Raising a lower bound with dressed operators: 4 electrons in 6 orbitals of Cr(NO)(CO)⁺

Cr(NO)(CO)⁺, bent to 120°. It lies in the xy plane. Bond lengths in Å: Cr–N 1.69. We keep 4 electrons in 6 localized ROHF/def2-SVP orbitals of the triplet, and freeze the other 48. Filled in the mean field: 1 = π(Cr–N). Half filled: 2 = dxz(Cr), 3 = d(Cr). Empty: 4 = π*(Cr–N), 5 = outer hybrid(Cr), 6 = outer dxz(Cr). Outer orbitals lie beyond the valence shells.

Let a_p and b_p remove an up and a down electron from orbital p, and E_pq = a_p†a_q + b_p†b_q. Then H = Σ h_pq E_pq + ½ Σ (pq|rs) (E_pq E_rs − δ_qr E_ps) is defined by these rounded integrals, with h_pq = h_qp and (pq|rs) = (qp|rs) = (rs|pq). Any others are set to zero. That can drop small repulsion integrals, apart from their mean field, which we add to h. With that and the rounding, this H is only a model of the active space. Energies are in millihartree.
h11 = −1933, h22 = −2159, h33 = −2133, h44 = −1894, h55 = −966, h66 = −920, h13 = 62, h14 = −172, h15 = 8, h26 = 213, h34 = −8, h35 = 230, h45 = −13
(11|11) = 542, (11|22) = 358, (11|33) = 363, (11|44) = 421, (11|55) = 277, (11|66) = 290, (22|22) = 773, (22|33) = 706, (22|44) = 602, (22|55) = 430, (22|66) = 467, (33|33) = 728, (33|44) = 603, (33|55) = 438, (33|66) = 440, (44|44) = 583, (44|55) = 382, (44|66) = 390, (55|55) = 359, (55|66) = 342, (66|66) = 378
(12|12) = 6, (13|13) = 14, (14|14) = 106, (15|15) = 8, (16|16) = 6, (23|23) = 21, (24|24) = 23, (25|25) = 6, (26|26) = 86, (34|34) = 18, (35|35) = 80, (36|36) = 6, (45|45) = 10, (46|46) = 6, (56|56) = 12
(11|13) = 21, (11|14) = −85, (11|15) = −16, (11|26) = −32, (11|34) = −16, (11|35) = −40, (11|45) = 11, (22|13) = −41, (22|14) = 133, (22|15) = 7, (22|26) = −176, (22|34) = 14, (22|35) = −157, (22|45) = −17, (33|13) = −41, (33|14) = 130, (33|15) = 9, (33|26) = −155, (33|34) = 14, (33|35) = −160, (33|45) = −15, (44|13) = −19, (44|14) = 75, (44|26) = −124, (44|34) = 5, (44|35) = −124, (44|45) = −10, (55|13) = −15, (55|14) = 62, (55|15) = 8, (55|26) = −51, (55|34) = 10, (55|35) = −42, (66|13) = −17, (66|14) = 61, (66|15) = 4, (66|26) = −51, (66|34) = 8, (66|35) = −51, (66|45) = −4
(12|23) = −2, (12|24) = 10, (12|46) = −3, (13|14) = −26, (13|26) = 14, (13|34) = 3, (13|35) = 15, (13|45) = 3, (14|15) = 12, (14|26) = −44, (14|34) = 12, (14|35) = −39, (14|45) = −9, (15|26) = −4, (15|35) = −2, (15|45) = 3, (16|24) = −2, (16|46) = 3, (23|25) = −6, (23|36) = −6, (23|56) = 8, (24|46) = −8, (25|36) = 6, (26|34) = −4, (26|35) = 70, (26|45) = 8, (34|35) = −3, (34|45) = −6, (35|45) = 9, (36|56) = 2, (46|56) = 2

E₀ is the lowest energy of this finite-basis H for 4 electrons with total spin 1. ⟨H⟩ is linear in the moments γ_pq = ⟨E_pq⟩ and Γ(pq|rs) = ⟨E_pq E_rs⟩ − δ_qr γ_ps, the spin-free one- and two-electron reduced density matrices (RDMs). As H is real, we can take the state to be real, with γ_pq = γ_qp and Γ(pq|rs) = Γ(rs|pq) = Γ(qp|sr). Minimizing ⟨H⟩ over all values of the moments that meet a chosen set of necessary conditions is a semidefinite program, and gives a lower bound (the variational 2-RDM method, or bootstrap).

Our operators are the excitations E_pq, the triplet excitations M_pq = √6 b_p†a_q, the singlet pairs S_pq = b_q a_p + b_p a_q, the triplet pairs T_pq = √6 a_q a_p, the hole pairs S† and T†, and c_p = √2 a_p and c†. The square roots only clear fractions. Averaging a state over all directions of its spin leaves γ and Γ unchanged, so we always do so, for trial states too. Then γ and Γ determine the averages of our operators' products. Normal ordering gives
⟨M_pq†M_rs⟩ = 3δ_pr γ_qs − Γ(qp|rs) − 2Γ(qs|rp)
⟨S_pq†S_rs⟩ = Γ(pr|qs) + Γ(ps|qr)
⟨T_pq†T_rs⟩ = Γ(pr|qs) − Γ(ps|qr)
⟨c_p†c_q⟩ = γ_pq
For holes, add 2δ_pq w_rs + 2δ_rs w_pq − δ_ps w_rq − δ_rq w_ps to each Γ(pq|rs), where w = δ − γ.

The N-representability conditions that we impose are:
- Sum rules, two for the number of electrons and one for the total spin: Σ γ_pp = 4, Σ_r Γ(pq|rr) = 3γ_pq and Σ Γ(pq|qp) = −4.
- Box bounds: 0 ≤ γ_pp ≤ 2, 0 ≤ Γ(pp|qq) ≤ 4, and any other γ is within ±1 and Γ within ±2.
- ⟨A†A⟩ ≥ 0 for each single operator A above.
- The square O†O has ⟨O†O⟩ ≥ 0 for every real combination O of the operators in a chosen basis, so that their moment matrix ⟨A†B⟩ is positive semidefinite. It has a block for each type of operator, and the constant 1 counts as type E. Complete blocks give the P (S, T), Q (S†, T†) and G (E, M) conditions.

This H is small enough to diagonalize, so we do that first. To make a trial state, we take the main kets of the exact lowest state, and optimize and round their amplitudes. This trial state, which we don't normalize, gives an upper bound. In its kets, pq creates the singlet pair a_p†b_q† + a_q†b_p†, pp creates a_p†b_p†, and a lone p creates a_p†.
ψ = 200|11 2 3⟩ − 23|44 2 3⟩ + 15|14 2 3⟩ + 7|11 5 6⟩ + 7|14 2 5⟩ − 7|14 3 6⟩ + 7|24 1 3⟩ + 6|11 2 4⟩ − 6|33 2 4⟩ − 5|33 1 2⟩ + 4|11 2 5⟩ − 4|34 1 2⟩ − 3|11 3 6⟩ − 3|33 1 6⟩ − 3|44 1 2⟩ − 3|44 2 5⟩ + 3|44 3 6⟩ − 2|13 2 5⟩ − 2|35 1 2⟩ − 2|45 2 3⟩
Its energy is U ≈ −5531.236, and its correlation energy, counted from its first ket, is 22. The orbitals hold 1.96, 1.00, 1.00, 0.04, 0.00 and 0.00 electrons. By the gap we mean U minus the lower bound, and by a gain or loss a rise or fall of the lower bound. We also solve with complete blocks beforehand, and use that bound and E₀ to judge our progress and decide when to stop.

We start with these operators in the basis:
Complete blocks: E, T†
The bound is then −5578.9.

The solver's cost grows with the size of the moment matrix, so here we add dressed operators: fixed combinations of up to 8 terms, each of which takes only one row. To find candidates, we take the matrix that each block would have if it were complete, as 1 − θ times its value at the minimizer plus θ times its value in ψ. We search it for small submatrices with a negative eigenvalue, and round the lowest eigenvectors of the most promising. There are three ways to use each: imposing only its own square, adding it to the basis as one operator, so that it can mix with the others in its block, and adding each of its terms separately. Each way includes the one before. At each step we try each candidate as one operator, and keep the one that gains most. Afterwards we compare the three ways for the winner and a random sample of the others. Choices are made before rounding, and ties or very near ties are broken arbitrarily. Gains, losses and computed bounds follow from the rounded gaps, so a very small gain or loss shows as zero. Moments, matrix entries, weights and other diagnostics are each rounded from unrounded values, so they can disagree in the last digits, or show as zero when small. Numbers are computed in floating point unless they are called proved. Proved bounds are rounded outwards, and the windows between them come from the printed numbers, as do percentages. By the minimizer we mean the optimal moments, taken near their analytic centre if they aren't unique.

The dual solution is a certificate: it writes ⟨H⟩ as the bound plus nonnegative terms, such as weighted squares. A term's slack is its value in ψ, so the slacks add up to the gap and show where the bound, or ψ, falls short. In a tight certificate, an operator's square can therefore have a large weight only if the operator nearly annihilates ψ. A certificate's split into squares isn't unique, so squares that we quote in different places can come from different splits. If a square averages to −v at the minimizer, forcing it up to zero should raise the bound by about kv²/2, where k is its stiffness. A new operator often gains more than that, since it allows other squares too. One extra solve gives the stiffness of every square: 1/k = gᵀ(∇²Φ)⁻¹g, where g is the gradient of that average with respect to the independent moments, and Φ = −μ Σ log det is the interior-point solver's barrier, summed over the blocks and scalar inequalities, at the central path's point with μ = gap/200.

Step 1. The gap is 47.7. We try 19 candidates, and show 5.
Slack in each block or other part of the certificate, leaving out any that rounds to zero: box bounds 0.1, single operators 5.6, E 41.7, T† 0.3.
Terms with most slack, taking at most one from each block: the square of E11 − 0.91 E14 + 0.48 E26 − 1.86 + … with weight 192 has 20.
The off-diagonal moments that lower the minimizer's energy most, relative to ψ, are Γ(14|14) = −0.56 (−0.22 in ψ; coefficient 106 in ⟨H⟩, counting every term with this moment), Γ(35|35) = −0.11 (0.00 in ψ; coefficient 80 in ⟨H⟩) and Γ(26|26) = −0.10 (0.00 in ψ; coefficient 86 in ⟨H⟩).
The minimizer has Γ(14|14) = −0.56 (−0.22 in ψ; coefficient 106 in ⟨H⟩), Γ(11|11) = 1.75 (1.94 in ψ), γ11 = 1.87, γ44 = 0.11 and Γ(44|44) = 0.00. For O = S11† + 0.3 S44†,
⟨O†O⟩ = [4 − 4γ11 + 2Γ(11|11)] + 0.09[4 − 4γ44 + 2Γ(44|44)] + 1.2Γ(14|14) = 0.02 + 0.32 − 0.67 = −0.33, against 0.14 in ψ.
θ | O | ⟨O†O⟩ | in ψ | k | kv²/2 | gain from its square | as one operator | as separate terms
0.7 | M14 − 0.2 M13 − 0.2 M26 − 0.2 M41 + 0.1 M31 | −0.60 | 0.065 | 54 | 10 | 12.9 | 12.9 | 13.6
0 | S44 + 0.7 S22 + 0.3 S11 | −1.0 | 0.14 | 12 | 6.0 | 4.5 | 4.5 | 8.2
0.7 | S11† + 0.7 S33† + 0.2 S44† | −0.80 | 0.040 | 11 | 3.5 | 2.8 | 2.8 | 9.3
0 | S11† + 0.3 S44† | −0.33 | 0.14 | 97 | 5.3 | 6.8 | 6.8 | 8.3
0 | c5 − 0.3 c4 − 0.04 c3 | −0.0021 | 0.0069 | 6800 | <0.1 | 0.1 | 0.1 | 0.1
We keep M14 − 0.2 M13 − 0.2 M26 − 0.2 M41 + 0.1 M31. To see why M14 and M41 go together, note that M14|44 2 3⟩ = −M41|11 2 3⟩. These kets have amplitudes −23 and 200 in ψ, so they cancel in M14 − 0.12 M41. Its square averages to 0.012 in ψ, against 0.089 for M14 alone.

Step 2. The gap is 34.8. We try 20 candidates, and show 5.
Slack by part: box bounds 0.1, single operators 1.7, E 31.1, M 1.9.
Terms with most slack: the square of E11 + 0.87 E26 + 0.79 E35 − 1.97 + … with weight 193 has 12.
Off the diagonal, the energy is lowered most by Γ(14|14) = −0.35 (−0.22 in ψ; coefficient 106 in ⟨H⟩), Γ(14|44) = −0.08 (−0.01 in ψ; coefficient 150 in ⟨H⟩), Γ(11|14) = 0.15 (0.09 in ψ; coefficient −170 in ⟨H⟩) and Γ(35|35) = −0.11 (0.00 in ψ; coefficient 80 in ⟨H⟩).
The minimizer has γ45 = 0.0373 (0.003 in ψ; coefficient −26 in ⟨H⟩), γ33 = 0.99, γ34 = 0.001, γ35 = 0.045, γ44 = 0.102 and γ55 = 0.0126. For O = c5 − 0.4 c4 − 0.05 c3,
⟨O†O⟩ = γ55 + 0.16γ44 + 0.0025γ33 − 0.8γ45 − 0.1γ35 + 0.04γ34 = 0.0126 + 0.0163 + 0.0025 − 0.0298 − 0.0045 + 0.0000 = −0.0029, against 0.010 in ψ.
θ | O | ⟨O†O⟩ | in ψ | k | kv²/2 | gain from its square | as one operator | as separate terms
0 | S44 + 0.9 S22 + 0.8 S33 + 0.7 S55 + 0.5 S66 + 0.3 S11 | −2.5 | 0.14 | 2.2 | 6.9 | 6.6 | 6.6 | 12.6
0.7 | S22 + S44 + 0.1 S11 | −0.82 | 0.003 | 5.3 | 1.8 | 1.9 | 1.9 | 2.1
0 | S44 + 0.8 S22 + 0.8 S33 + 0.7 S55 + 0.3 S11 | −2.0 | 0.14 | 2.8 | 5.6 | 5.4 | 5.4 | 8.5
0 | S11† + S33† + 0.2 S44† | −0.55 | 0.048 | 3.7 | 0.6 | 0.7 | 0.7 | 0.8
0 | c5 − 0.4 c4 − 0.05 c3 | −0.0029 | 0.010 | 4100 | <0.1 | 0.1 | 0.1 | 0.1
We keep S44 + 0.9 S22 + 0.8 S33 + 0.7 S55 + 0.5 S66 + 0.3 S11. Since S66 takes an electron from the nearly empty outer dxz(Cr), it nearly annihilates ψ, and its square averages to about 0 there.

Step 3. The gap is 28.15. We try 17 candidates, and show 5.
The minimizer has Γ(25|25) = 0.10 (0.00 in ψ; coefficient 6 in ⟨H⟩), Γ(22|22) = 0.00 and Γ(55|55) = 0.00. For O = S22 − S55,
⟨O†O⟩ = 2Γ(22|22) + 2Γ(55|55) − 4Γ(25|25) = 0.00 + 0.00 − 0.40 = −0.40, against 0 in ψ.
θ | O | ⟨O†O⟩ | in ψ | k | kv²/2 | gain from its square | as one operator | as separate terms
0.7 | M44 − 0.6 M14 − 0.5 M34 | −0.35 | 0.035 | 20 | 1.2 | 1.77 | 4.51 | 4.72
0 | S33 + S55 | −0.36 | 0.007 | 34 | 2.2 | 2.32 | 2.42 | 2.59
0 | S55 − 0.9 S22 + 0.7 S33 − 0.7 S66 | −0.89 | 0.003 | 5.1 | 2.0 | 1.80 | 1.82 | 5.89
0 | S22 − S55 | −0.40 | 0 | 8.1 | 0.65 | 0.49 | 0.78 | 1.41
0.7 | S22 − S55 − 0.7 S33 + 0.7 S66 | −1.0 | <0.01 | 4.5 | 2.3 | 1.76 | 1.78 | 5.89
We keep M44 − 0.6 M14 − 0.5 M34. Since M34 takes an electron from the nearly empty π*(Cr–N), it nearly annihilates ψ, and its square averages to only 0.070 there.

Step 4. The gap is 23.64. We try 16 candidates, and show 4.
Slack by part: box bounds 0.1, single operators 2.3, E 18.7, M 1.8, S 0.7.
Terms with most slack: the square of E26 + 0.91 E35 + 0.77 E11 − 1.56 + … with weight 212 has 9; the square of M14 − 0.37 M44 + 0.19 M34 − 0.16 M13 + … with weight 47 has 1.9.
Off the diagonal, the energy is lowered most by Γ(22|35) = 0.052 (0.025 in ψ; coefficient −314 in ⟨H⟩), Γ(35|35) = −0.09 (0.00 in ψ; coefficient 80 in ⟨H⟩) and Γ(26|26) = −0.08 (0.00 in ψ; coefficient 86 in ⟨H⟩).
The minimizer has Γ(26|26) = −0.08 (0.00 in ψ; coefficient 86 in ⟨H⟩), Γ(22|22) = 0 and Γ(66|66) = 0. For O = S22 + S66,
⟨O†O⟩ = 2Γ(22|22) + 2Γ(66|66) + 4Γ(26|26) = 0.00 + 0.00 − 0.32 = −0.32, against 0 in ψ.
θ | O | ⟨O†O⟩ | in ψ | k | kv²/2 | gain from its square | as one operator | as separate terms
0 | M35 − 0.8 M14 + 0.8 M26 − 0.2 M53 − 0.2 M62 + 0.1 M41 | −0.39 | 0.30 | 17 | 1.3 | 1.56 | 1.60 | 5.52
0.7 | M14 − 0.9 M35 + 0.7 M15 − 0.5 M26 + 0.4 M11 − 0.1 M41 + 0.1 M53 | −0.33 | 0.062 | 15 | 0.82 | 1.21 | 1.35 | 4.56
0 | S22 + S66 | −0.32 | 0 | 41 | 2.1 | 2.53 | 2.61 | 2.76
0.7 | S11† + 0.6 S33† − 0.4 S22† + 0.1 S44† | −0.21 | 0.013 | 5.0 | 0.11 | 0.13 | 0.13 | 0.24
We keep S22 + S66.

Step 5. The gap is 21.03. We try 18 candidates, and show 6.
The minimizer has Γ(35|35) = −0.09 (0.00 in ψ; coefficient 80 in ⟨H⟩), Γ(33|33) = 0 and Γ(55|55) = 0.00. For O = S33 + S55,
⟨O†O⟩ = 2Γ(33|33) + 2Γ(55|55) + 4Γ(35|35) = 0.00 + 0.00 − 0.36 = −0.36, against 0.007 in ψ.
θ | O | ⟨O†O⟩ | in ψ | k | kv²/2 | gain from its square | as one operator | as separate terms
0 | M35 − 0.8 M14 + 0.6 M26 + 0.2 M41 − 0.2 M53 − 0.1 M62 | −0.30 | 0.26 | 19 | 0.86 | 1.02 | 1.20 | 4.26
0 | S33 + S55 | −0.36 | 0.007 | 37 | 2.4 | 2.29 | 3.02 | 3.21
0.7 | S55 − 0.7 S22 + 0.7 S33 | −0.49 | 0.003 | 11 | 1.3 | 0.99 | 1.61 | 3.30
0 | S11† + 0.6 S33† − 0.3 S13† + 0.1 S44† + 0.1 S45† + 0.1 S55† | −0.22 | 0.062 | 9.1 | 0.22 | 0.26 | 0.26 | 0.62
0.7 | S11† + 0.5 S33† − 0.3 S13† − 0.1 S34† + 0.1 S44† + 0.1 S45† | −0.20 | 0.019 | 13 | 0.26 | 0.31 | 0.31 | 0.76
0 | T25 + 0.5 T36 − 0.4 T24 | −0.044 | 0.0080 | 440 | 0.43 | 0.48 | 0.48 | 0.88
We keep S33 + S55.

Step 6. The gap is 18.01. We try 17 candidates, and show 5.
The minimizer has Γ(25|36) = −0.09 (0.03 in ψ; coefficient 12 in ⟨H⟩) and Γ(33|55) = 0.009 (0.001 in ψ). For A = M35 and B = M62,
⟨A†A⟩ = 3γ55 − 2Γ(33|55) − Γ(35|53) = 0
⟨A†B⟩ = −2Γ(25|36) − Γ(26|35) = 0.28, ⟨B†B⟩ = 3γ22 − 2Γ(22|66) − Γ(26|62) = 2.99
So O = A − 0.1B has ⟨O†O⟩ = −0.026, against 0.050 in ψ.
θ | O | ⟨O†O⟩ | in ψ | k | kv²/2 | gain from its square | as one operator | as separate terms
0.7 | M14 − 0.7 M35 + 0.4 M15 − 0.1 M41 − 0.05 M22 + 0.04 M31 − 0.03 M51 | −0.15 | 0.014 | 55 | 0.62 | 0.84 | 1.40 | 2.91
0 | M35 − 0.1 M62 | −0.026 | 0.050 | 1700 | 0.57 | 0.42 | 1.69 | 2.19
0 | S23 + S56 | −0.37 | 0.002 | 63 | 4.3 | 2.24 | 2.24 | 2.24
0 | S11† + 0.5 S33† − 0.4 S22† + 0.1 S44† + 0.1 S45† | −0.29 | 0.023 | 7.6 | 0.32 | 0.36 | 0.36 | 0.87
0.7 | T35 + 0.8 T45 | −0.023 | 0.0010 | 710 | 0.19 | 0.26 | 0.26 | 0.29
We keep S23 + S56.

Step 7. The gap is 15.77. We try 19 candidates, and show 6.
Terms with most slack: the square of E11 − 0.73 E14 + 0.65 E26 − 1.94 + … with weight 230 has 4.7; the square of M14 − 0.36 M44 + 0.18 M34 − 0.16 M13 + … with weight 51 has 2.0; the square of M26 with weight 79 has 1.0.
The minimizer has γ45 = 0.0229 (0.003 in ψ; coefficient −26 in ⟨H⟩), γ33 = 1.00, γ34 = 0.039, γ35 = 0.051, γ44 = 0.071 and γ55 = 0.0076. For O = c5 − 0.3 c4 − 0.04 c3,
⟨O†O⟩ = γ55 + 0.09γ44 + 0.0016γ33 − 0.6γ45 − 0.08γ35 + 0.024γ34 = 0.00760 + 0.00639 + 0.00160 − 0.01374 − 0.00408 + 0.00094 = −0.00129, against 0.0069 in ψ.
θ | O | ⟨O†O⟩ | in ψ | k | kv²/2 | gain from its square | as one operator | as separate terms
0.7 | M14 − 0.7 M35 + 0.4 M15 − 0.1 M41 − 0.05 M22 + 0.04 M31 − 0.03 M51 | −0.15 | 0.014 | 59 | 0.66 | 0.92 | 1.48 | 2.97
0.7 | M14 − 0.9 M35 − 0.1 M41 + 0.05 M31 | −0.13 | 0.019 | 97 | 0.82 | 1.05 | 1.36 | 1.76
0 | S11† + 0.1 S44† | −0.072 | 0.0066 | 180 | 0.47 | 0.37 | 0.37 | 0.43
0 | T15 − 0.5 T14 − 0.3 T34 − 0.04 T13 | −0.027 | 0.0040 | 180 | 0.07 | 0.09 | 0.09 | 0.36
0.7 | T25 + 0.8 T36 + 0.7 T16 − 0.4 T24 − 0.03 T12 | −0.041 | 0.0015 | 200 | 0.17 | 0.38 | 0.38 | 0.71
0 | c5 − 0.3 c4 − 0.04 c3 | −0.0013 | 0.0069 | 9300 | 0.01 | 0.01 | 0.01 | 0.01
We keep M14 − 0.7 M35 + 0.4 M15 − 0.1 M41 − 0.05 M22 + 0.04 M31 − 0.03 M51.

Step 8. The gap is 14.29. We try 20 candidates, and show 5.
The minimizer has Γ(13|13) = −0.105 (0.00 in ψ; coefficient 14 in ⟨H⟩), Γ(11|11) = 1.84 (1.94 in ψ), γ11 = 1.907, γ33 = 0.991 and Γ(33|33) = 0.03. For O = S11† + 0.9 S33†,
⟨O†O⟩ = [4 − 4γ11 + 2Γ(11|11)] + 0.81[4 − 4γ33 + 2Γ(33|33)] + 3.6Γ(13|13) = 0.05 + 0.08 − 0.38 = −0.25, against 0.068 in ψ.
θ | O | ⟨O†O⟩ | in ψ | k | kv²/2 | gain from its square | as one operator | as separate terms
0.7 | M35 − 0.8 M45 − 0.6 M44 + 0.4 M13 + 0.1 M43 + 0.05 M41 − 0.04 M33 | −0.15 | 0.026 | 21 | 0.24 | 0.37 | 0.38 | 1.78
0.7 | M45 − 0.7 M35 − 0.4 M13 − 0.04 M43 | −0.056 | 0.0071 | 250 | 0.39 | 0.62 | 0.75 | 1.05
0.7 | S55 − 0.7 S22 + 0.5 S33 + 0.5 S66 + 0.4 S14 | −0.15 | 0.005 | 10 | 0.11 | 0.10 | 0.22 | 0.37
0 | S11† + 0.9 S33† | −0.25 | 0.068 | 3.4 | 0.11 | 0.10 | 0.10 | 0.11
0.7 | S11† + 0.7 S33† − 0.3 S22† + 0.1 S44† | −0.31 | 0.014 | 4.9 | 0.24 | 0.24 | 0.24 | 0.35
We keep M45 − 0.7 M35 − 0.4 M13 − 0.04 M43.

Step 9. The gap is 13.54. We try 17 candidates, and show 5.
The minimizer has Γ(26|35) = −0.078 (−0.03 in ψ; coefficient 140 in ⟨H⟩), Γ(25|36) = 0.076 (0.03 in ψ; coefficient 12 in ⟨H⟩), Γ(22|33) = 0.99, Γ(23|32) = −0.99, Γ(55|66) = 0 and Γ(56|65) = 0. For O = T56 − 0.1 T23,
⟨O†O⟩ = [Γ(55|66) − Γ(56|65)] + 0.01[Γ(22|33) − Γ(23|32)] − 0.2[Γ(25|36) − Γ(26|35)] = 0.0000 + 0.0198 − 0.0308 = −0.0110, against 0.0086 in ψ.
θ | O | ⟨O†O⟩ | in ψ | k | kv²/2 | gain from its square | as one operator | as separate terms
0 | S11† − 0.5 S22† + 0.5 S33† + 0.1 S35† + 0.1 S44† | −0.22 | 0.018 | 5.8 | 0.14 | 0.16 | 0.16 | 0.32
0 | T35 − 0.3 T34 | −0.016 | 0.0029 | 2200 | 0.28 | 0.47 | 0.47 | 0.82
0 | T56 − 0.1 T23 | −0.011 | 0.0086 | 7800 | 0.47 | 0.48 | 0.48 | 0.92
0.7 | T45 − 0.6 T15 + 0.4 T34 | −0.039 | 0.0011 | 440 | 0.33 | 0.47 | 0.47 | 0.65
0.7 | T45 − 0.7 T15 − 0.7 T35 + 0.6 T34 | −0.077 | 0.0033 | 170 | 0.50 | 0.67 | 0.67 | 1.22
We keep T45 − 0.7 T15 − 0.7 T35 + 0.6 T34.

Step 10. The gap is 12.87. We try 18 candidates, and show 5.
Off the diagonal, the energy is lowered most by Γ(22|35) = 0.048 (0.025 in ψ; coefficient −314 in ⟨H⟩), Γ(14|14) = −0.28 (−0.22 in ψ; coefficient 106 in ⟨H⟩), Γ(26|33) = 0.040 (0.020 in ψ; coefficient −310 in ⟨H⟩) and Γ(26|35) = −0.08 (−0.03 in ψ; coefficient 140 in ⟨H⟩).
The minimizer has Γ(11|11) = 1.82 (1.94 in ψ), Γ(13|13) = −0.086 (0.00 in ψ; coefficient 14 in ⟨H⟩), Γ(12|12) = 0.060 (0.00 in ψ; coefficient 6 in ⟨H⟩), γ11 = 1.900, γ22 = 1.01, γ33 = 0.99, Γ(22|22) = 0.02, Γ(23|23) = 0.00 and Γ(33|33) = 0.04. For O = S11† − 0.7 S22† + 0.7 S33†,
⟨O†O⟩ = [4 − 4γ11 + 2Γ(11|11)] + 0.49[4 − 4γ22 + 2Γ(22|22)] + 0.49[4 − 4γ33 + 2Γ(33|33)] − 2.8Γ(12|12) + 2.8Γ(13|13) − 1.96Γ(23|23) = 0.04 + 0.00 + 0.06 − 0.17 − 0.24 + 0.00 = −0.31, against 0.071 in ψ.
θ | O | ⟨O†O⟩ | in ψ | k | kv²/2 | gain from its square | as one operator | as separate terms
0 | M46 − 0.7 M16 + 0.4 M64 − 0.1 M42 | −0.061 | 0.035 | 51 | 0.09 | 0.07 | 0.07 | 0.15
0 | S24 + 0.1 S12 | −0.019 | 0.019 | 2200 | 0.40 | 0.37 | 0.39 | 0.43
0.7 | S11† + 0.6 S33† + 0.1 S44† | −0.20 | 0.010 | 8.7 | 0.17 | 0.16 | 0.16 | 0.22
0 | S11† − 0.7 S22† + 0.7 S33† | −0.31 | 0.071 | 2.6 | 0.12 | 0.12 | 0.12 | 0.12
0.7 | S11† + 0.6 S33† − 0.5 S22† + 0.1 S44† | −0.31 | 0.014 | 4.5 | 0.22 | 0.21 | 0.21 | 0.26
We keep S24 + 0.1 S12.

Step 11. The gap is 12.48. We try 16 candidates, and show 5.
Slack by part: single operators 2.5, E 7.9, M 1.1, S 0.9, T 0.1.
The minimizer has Γ(25|36) = 0.078 (0.03 in ψ; coefficient 12 in ⟨H⟩), Γ(26|35) = −0.078 (−0.03 in ψ; coefficient 140 in ⟨H⟩), Γ(22|33) = 0.97, Γ(23|32) = −0.97, Γ(55|66) = 0 and Γ(56|65) = 0. For O = T56 − 0.1 T23,
⟨O†O⟩ = [Γ(55|66) − Γ(56|65)] + 0.01[Γ(22|33) − Γ(23|32)] − 0.2[Γ(25|36) − Γ(26|35)] = 0.0000 + 0.0194 − 0.0312 = −0.0118, against 0.0086 in ψ.
θ | O | ⟨O†O⟩ | in ψ | k | kv²/2 | gain from its square | as one operator | as separate terms
0 | M16 − 0.7 M46 + 0.4 M24 − 0.4 M64 − 0.3 M12 − 0.1 M21 + 0.1 M42 | −0.11 | 0.068 | 11 | 0.07 | 0.05 | 0.05 | 0.30
0 | S11† + 0.7 S33† + 0.1 S44† | −0.19 | 0.012 | 6.4 | 0.12 | 0.11 | 0.11 | 0.15
0 | S11† + 0.6 S33† − 0.5 S22† + 0.1 S35† + 0.1 S44† | −0.28 | 0.019 | 4.3 | 0.17 | 0.15 | 0.15 | 0.19
0 | T25 + T36 | −0.025 | 0.0006 | 570 | 0.18 | 0.23 | 0.23 | 0.23
0 | T56 − 0.1 T23 | −0.012 | 0.0086 | 7500 | 0.54 | 0.38 | 0.38 | 0.58
We keep T56 − 0.1 T23.

Step 12. The gap is 12.10. We try 18 candidates, and show 5.
The minimizer has Γ(34|43) = −0.059 (−0.02 in ψ; coefficient 18 in ⟨H⟩), Γ(11|55) = 0.005, Γ(13|54) = 0.001, Γ(14|53) = −0.015, Γ(15|51) = 0.005 and Γ(33|44) = 0.059. For O = S34 + 0.7 S15,
⟨O†O⟩ = [Γ(33|44) + Γ(34|43)] + 0.49[Γ(11|55) + Γ(15|51)] + 1.4[Γ(13|54) + Γ(14|53)] = 0.0000 + 0.0049 − 0.0196 = −0.0147, against 0.0094 in ψ.
θ | O | ⟨O†O⟩ | in ψ | k | kv²/2 | gain from its square | as one operator | as separate terms
0.7 | M16 − M46 − 0.2 M64 + 0.06 M42 | −0.055 | 0.011 | 120 | 0.18 | 0.16 | 0.16 | 0.17
0.7 | S55 − 0.6 S22 + 0.5 S33 + 0.5 S66 + 0.4 S14 | −0.18 | 0.005 | 10 | 0.16 | 0.13 | 0.35 | 0.57
0 | S34 + 0.7 S15 | −0.015 | 0.0094 | 960 | 0.11 | 0.23 | 0.32 | 0.35
0.7 | S11† + 0.6 S33† − 0.4 S22† + 0.1 S35† + 0.1 S44† | −0.24 | 0.017 | 5.1 | 0.15 | 0.14 | 0.14 | 0.19
0 | T56 − 0.06 T23 | −0.0024 | 0.0014 | 62000 | 0.18 | 0.20 | 0.20 | 0.20
We keep S55 − 0.6 S22 + 0.5 S33 + 0.5 S66 + 0.4 S14.

With 12 dressed operators, the bound is −5542.99 and the gap is 11.75. We stop here to keep the program small. The operators' squares alone would leave a gap of 16.99, and their separate terms (30 operators) would leave 9.26.
For comparison, a greedy search with up to 12 plain operators picks these, with the gap after each: M14 and M41 → 37.2; M44 → 34.6; S22, S33, S44 and S55 → 27.19; S66 → 23.56; S11 → 21.76; M31 → 20.25; M34 → 18.71; M35 → 17.24.

Completing every block, which gives all of P, Q and G, would leave a gap of 3.38. Adding the T1 and T2 conditions as well, ⟨O†O + OO†⟩ ≥ 0 for every cubic O, would leave 0.901.

The sum-of-squares certificate for the conditions that we chose, rounded to rational numbers and verified in exact arithmetic, proves E₀ ≥ −5542.99. These are some of its main squares:
weight | operator | slack
407 | E26 + 0.31 E11 + 0.29 E66 − 0.68 + … | 1.1
244 | E35 + 0.35 E55 + 0.32 E11 − 0.58 + … | 1.0
219 | E11 − 0.65 E14 + 0.65 E44 − 1.98 + … | 1.8
96 | E45 − 0.29 E13 − 0.18 E44 + 0.12 E55 + … | 0.3
55 | E14 + 0.42 E66 + 0.3 E33 − 0.4 + … | 0.4
31 | E46 − 0.46 E12 + 0.31 E56 − 0.26 E24 + … | 0.3
The sum E11 + E44 counts the electrons in π(Cr–N) and π*(Cr–N) together, and that number fluctuates much less than its parts: its variance is 0.0036 in ψ, against 0.069 for E11 alone.

With the trial state, we have proved −5542.99 ≤ E₀ ≤ −5531.23, a window of 11.76, or 53% of ψ's correlation energy. Our earlier diagonalization gave E₀ ≈ −5531.72, so the lower bound is off by 11.27 and the upper by 0.49.